Quantum free energy of a crystal with the pyrochlore structure at T = 1/4

An infinite crystal has lattice vectors (0, 2, 2), (2, 0, 2) and (2, 2, 0), with A of mass 1 at (0, 0, 0), (0, 1, 1), (1, 0, 1), (1, 1, 0). Each pair along a unit vector n has energy ½κ(n·(u − u′))² in its displacements, with κ = 6 at distance √2 and κ = 1 at distance √6. With ħ and Boltzmann's constant 1, bound W, the excess of the quantum over the classical free energy per mode.

Bounds are rounded outwards (lower ones down, upper ones up), and the gaps between them come from the printed numbers.

W is the mean of g = T ln(sinh y/y), y = 2√x, over the eigenvalues x = ω² of D, the matrix of force constants. As a sum of T ln(1 + x/ν²) over Matsubara frequencies ν, g(x) has derivatives of alternating sign. Since (a − b)² ≤ 2a² + 2b² for each spring, x is at most twice the highest ω² of one atom with the rest clamped, so x ≤ 160/3.

Each site has six springs of 6 and twelve springs of 1, so its own block of D has eigenvalues 32/3, 32/3, 80/3 and it adds to tr D² 2×(32/3)² + (80/3)² + 6×36 + 12×1 = 3500/3.

For k = 0, 1, …, the moments mₖ = ⟨xᵏ⟩ begin 1, 16, 3500/9, 640453/54, 1228763/3, 3700006558/243. The means of (160/3 − x)xᵏ begin 112/3, 4180/9, 17761/2, 18059639/81, 1608249602/243.

A Gauss, Radau or Lobatto rule replaces the spectrum by a few weighted nodes with the same moments up to order K, fixing none, one or both ends of x's range as nodes. The others are the roots of a polynomial that is orthogonal under the weight which vanishes at those ends. The rule integrates a Hermite interpolant of g, whose remainder has one sign, so rules with a node at 0 give lower bounds and the others upper bounds.
K = 1: Lobatto gives (7/10) g(0) + (3/10) g(160/3), so W ≥ 0.842.
   Gauss gives g(16), so W ≤ 1.307.
K = 2: Radau gives (299/875) g(0) + (576/875) g(875/36), so W ≥ 1.132.
   Radau gives 0.91295 g(1045/84) + (299/3435) g(160/3) ≈ 1.0059 + 0.2444, so W ≤ 1.251.
K = 3: Lobatto gives 0.2446 g(0) + 0.709976 g(19.1207) + 0.045464 g(160/3) ≈ 0 + 1.04433 + 0.12766, so W ≥ 1.171.
   Gauss, from the roots of 21528x² − 913359x + 6241744, gives 0.7060 g(8.562) + 0.2940 g(33.87) ≈ 0.599 + 0.624, so W ≤ 1.223.
K = 4: Radau, from the roots of x² − 50.38x + 483.2, gives 0.13669 g(0) + 0.66526 g(12.89) + 0.19805 g(37.49) ≈ 0 + 0.751 + 0.448, so W ≥ 1.199.
   Radau, from the roots of x² − 36.2539x + 213.145, gives 0.6212 g(7.383) + 0.3592 g(28.87) + 0.01955 g(160/3) ≈ 0.473 + 0.690 + 0.055, so W ≤ 1.218.

Gaps are relative to the last row's midpoint, W ≈ 1.21, and some odd K are skipped.
K | W ≥ | W ≤ | gap/W
5 | 1.2047 | 1.2143 | 0.79%
6 | 1.2095 | 1.2136 | 0.34%
7 | 1.2104 | 1.2127 | 0.19%
8 | 1.2114 | 1.2125 | 0.091%
10 | 1.21194 | 1.21225 | 0.026%
12 | 1.212085 | 1.212178 | 0.0077%
These rules and 12 exact moments took 3 s. The Wigner–Kirkwood series begins 8/3 − 700/81 + 5123624/76545 − 9830104/14175 ≈ −632.5, with growing terms. Over a range of T, K = 8 gives:
T | W ≥ | W ≤
1 | 0.572368 | 0.572369
1/2 | 0.898904 | 0.898956
1/4 | 1.2114 | 1.2125
1/8 | 1.4508 | 1.4545
1/16 | 1.6124 | 1.6188

The derivatives of √x alternate too, so the K = 12 rules put the zero-point energy per mode at 1.8657 ≤ ⟨ω⟩/2 ≤ 1.8687.